Testing a trial state with one node for a well between two plateaus

(a) A particle on the line has H = −d²/dx² + V with V = (1/4) tanh³x + 12 tanh²x (ħ²/2m = 1). E₀ < E₁ < … are its levels. Put t = tanh x ∈ (−1, 1), so that t′ = 1 − t² and V = t³/4 + 12t², which tends to 47/4 on the left and 49/4 on the right. The state ψ = (1/4 + t)φ with φ = sech³x has as many nodes as the eigenfunction of E₁, and mean energy C. Prove or refute the claim E₁ ≤ C.
(b) A particle on the line has H = −d²/dx² + V with V = tanh³x + 12 tanh²x (ħ²/2m = 1). Put t = tanh x ∈ (−1, 1), so that t′ = 1 − t² and V = t³ + 12t², which tends to 11 on the left and 13 on the right. The rest is as in (a).
(c) A particle on the line has H = −d²/dx² + V with V = 2 tanh³x + 12 tanh²x (ħ²/2m = 1). Put t = tanh x ∈ (−1, 1), so that t′ = 1 − t² and V = 2t³ + 12t², which tends to 10 on the left and 14 on the right. The rest is as in (a).

Bounds are rounded outwards (lower ones down, upper ones up), and C is rounded towards E₁. Gaps and percentages come from the rounded numbers as printed.

(a) The variational principle covers the trial state only if it is orthogonal to the exact lowest state. Here ψ′/φ = −4t² − 3t/4 + 1. Averaging over the normalized φ², (n + 6)⟨tⁿ⁺¹⟩ = n⟨tⁿ⁻¹⟩, so ⟨t⟩ = 0, ⟨t²⟩ = 1/7, ⟨t³⟩ = 0, ⟨t⁴⟩ = 1/21 and ⟨t⁵⟩ = 0. Then
  norm = ⟨t² + t/2 + 1/16⟩ = 1/7 + 1/16 = 23/112
  kinetic = ⟨16t⁴ + 6t³ − 119t²/16 − 3t/2 + 1⟩ = 16/21 − 17/16 + 1 = 235/336
  potential = ⟨t⁵/4 + 97t⁴/8 + 385t³/64 + 3t²/4⟩ = 97/168 + 3/28 = 115/168
so C = (235/336 + 115/168)/(23/112) = 155/23 < 6.7392.

The Rosen–Morse potential V₀ = 12t² + t/5 has levels eₙ = 12 − (3 − n)² − (1/100)/(3 − n)² while 3 − n > √10/10, and a continuum from 59/5. Since
  V − V₀ + 3/40 = t³/4 − t/5 + 3/40 = (1/4)(t − 1/2)²(t + 1) + (1/80)(1 − t) ≥ 0
min–max gives E₁ ≥ 3199/400 − 3/40 = 3169/400. That exceeds C, so the claim is false.

A second Ritz value is always an upper bound. Take φ = sech²x and the orthogonal χ = tφ. Matrix elements are taken as (g, Hh) = ∫(g′h′ + Vgh). Averaging over the normalized φ², (n + 4)⟨tⁿ⁺¹⟩ = n⟨tⁿ⁻¹⟩, so ⟨t⟩ = 0, ⟨t²⟩ = 1/5, ⟨t³⟩ = 0, ⟨t⁴⟩ = 3/35 and ⟨t⁵⟩ = 0. Then
  (φ, Hφ) = ⟨t³/4 + 16t²⟩ = 16/5
  (φ, Hχ) = ⟨t⁴/4 + 18t³ − 2t⟩ = 3/140
  (χ, Hχ) = ⟨t⁵/4 + 21t⁴ − 6t² + 1⟩ = 9/5 − 6/5 + 1 = 8/5
  ‖χ‖² = ⟨t²⟩ = 1/5
The Ritz values solve (E − 16/5)(E − 8) = 9/3920, so E₀ ≤ 28/5 − √((12/5)² + 9/3920) < 3.1996 and E₁ ≤ 28/5 + √((12/5)² + 9/3920) < 8.0005.

So 7.9225 ≤ E₁ ≤ 8.0005, a gap of 1.6% of the spacing E₁ − E₀ (5.00). Numerically (uncertified) E₁ ≈ 7.99758. On the same scale the lower bound misses it by 1.5%, and the upper by 0.058%.

(b) Here ψ′/φ = −4t² − 3t/4 + 1. Averaging over the normalized φ², (n + 6)⟨tⁿ⁺¹⟩ = n⟨tⁿ⁻¹⟩, so ⟨t⟩ = 0, ⟨t²⟩ = 1/7, ⟨t³⟩ = 0, ⟨t⁴⟩ = 1/21 and ⟨t⁵⟩ = 0. Then
  norm = ⟨t² + t/2 + 1/16⟩ = 1/7 + 1/16 = 23/112
  kinetic = ⟨16t⁴ + 6t³ − 119t²/16 − 3t/2 + 1⟩ = 16/21 − 17/16 + 1 = 235/336
  potential = ⟨t⁵ + 25t⁴/2 + 97t³/16 + 3t²/4⟩ = 25/42 + 3/28 = 59/84
so C = (235/336 + 59/84)/(23/112) = 157/23 < 6.827.

The Rosen–Morse potential V₀ = 12t² + 3t/4 has levels eₙ = 12 − (3 − n)² − (9/64)/(3 − n)² while 3 − n > √6/4, and a continuum from 45/4. Since
  V − V₀ + 1/4 = t³ − 3t/4 + 1/4 = (t + 1)(t − 1/2)² ≥ 0
min–max gives E₁ ≥ 2039/256 − 1/4 = 1975/256. That exceeds C, so the claim is false.

Take φ = e^(−x/4) sech²x and the orthogonal χ = (t + 1/8)φ. Averaging over the normalized φ², (n + 4)⟨tⁿ⁺¹⟩ = n⟨tⁿ⁻¹⟩ − (1/2)⟨tⁿ⟩, so ⟨t⟩ = −1/8, ⟨t²⟩ = 17/80, ⟨t³⟩ = −19/320, ⟨t⁴⟩ = 61/640 and ⟨t⁵⟩ = −73/2048. Then
  (φ, Hφ) = ⟨t³ + 16t² + t + 1/16⟩ = −19/320 + 17/5 − 1/8 + 1/16 = 1049/320
  (φ, Hχ) = ⟨t⁴ + 145t³/8 + 13t²/4 − 29t/16 − 31/128⟩ = 61/640 − 551/512 + 221/320 + 29/128 − 31/128 = −783/2560
  (χ, Hχ) = ⟨t⁵ + 85t⁴/4 + 385t³/64 − 43t²/8 − 31t/32 + 961/1024⟩ = −73/2048 + 1037/512 − 1463/4096 − 731/640 + 31/256 + 961/1024 = 31743/20480
  ‖χ‖² = ⟨t² + t/4 + 1/64⟩ = 17/80 − 1/32 + 1/64 = 63/320
The Ritz values solve (E − 1049/320)(E − 3527/448) = 68121/143360, so E₀ ≤ 12489/2240 − √((2573/1120)² + 68121/143360) < 3.177 and E₁ ≤ 12489/2240 + √((2573/1120)² + 68121/143360) < 7.974.

So 7.714 ≤ E₁ ≤ 7.974, a gap of 5.2% of the spacing E₁ − E₀ (4.97). Numerically (uncertified) E₁ ≈ 7.9610. On the same scale the lower bound misses it by 5.0%, and the upper by 0.26%.

(c) Here ψ′/φ = −4t² − 3t/4 + 1. Averaging over the normalized φ², (n + 6)⟨tⁿ⁺¹⟩ = n⟨tⁿ⁻¹⟩, so ⟨t⟩ = 0, ⟨t²⟩ = 1/7, ⟨t³⟩ = 0, ⟨t⁴⟩ = 1/21 and ⟨t⁵⟩ = 0. Then
  norm = ⟨t² + t/2 + 1/16⟩ = 1/7 + 1/16 = 23/112
  kinetic = ⟨16t⁴ + 6t³ − 119t²/16 − 3t/2 + 1⟩ = 16/21 − 17/16 + 1 = 235/336
  potential = ⟨2t⁵ + 13t⁴ + 49t³/8 + 3t²/4⟩ = 13/21 + 3/28 = 61/84
so C = (235/336 + 61/84)/(23/112) = 479/69 < 6.943.

The Rosen–Morse potential V₀ = 12t² + 3t/2 has levels eₙ = 12 − (3 − n)² − (9/16)/(3 − n)² while 3 − n > √3/2, and a continuum from 21/2. Since
  V − V₀ + 1/2 = 2t³ − 3t/2 + 1/2 = 2(t + 1)(t − 1/2)² ≥ 0
min–max gives E₁ ≥ 503/64 − 1/2 = 471/64. That exceeds C, so the claim is false.

Take φ = e^(−x/3) sech²x and the orthogonal χ = (t + 1/6)φ. Averaging over the normalized φ², (n + 4)⟨tⁿ⁺¹⟩ = n⟨tⁿ⁻¹⟩ − (2/3)⟨tⁿ⟩, so ⟨t⟩ = −1/6, ⟨t²⟩ = 2/9, ⟨t³⟩ = −13/162, ⟨t⁴⟩ = 25/243 and ⟨t⁵⟩ = −71/1458. Then
  (φ, Hφ) = ⟨2t³ + 16t² + 4t/3 + 1/9⟩ = −13/81 + 32/9 − 2/9 + 1/9 = 266/81
  (φ, Hχ) = ⟨2t⁴ + 55t³/3 + 13t²/3 − 5t/3 − 17/54⟩ = 50/243 − 715/486 + 26/27 + 5/18 − 17/54 = −55/162
  (χ, Hχ) = ⟨2t⁵ + 65t⁴/3 + 145t³/18 − 44t²/9 − 34t/27 + 289/324⟩ = −71/729 + 1625/729 − 1885/2916 − 88/81 + 17/81 + 289/324 = 1094/729
  ‖χ‖² = ⟨t² + t/3 + 1/36⟩ = 2/9 − 1/18 + 1/36 = 7/36
The Ritz values solve (E − 266/81)(E − 4376/567) = 3025/5103, so E₀ ≤ 3119/567 − √((419/189)² + 3025/5103) < 3.155 and E₁ ≤ 3119/567 + √((419/189)² + 3025/5103) < 7.848.

So 7.359 ≤ E₁ ≤ 7.848, a gap of 10% of the spacing E₁ − E₀ (4.86). Numerically (uncertified) E₁ ≈ 7.8405. On the same scale the lower bound misses it by 9.9%, and the upper by 0.15%.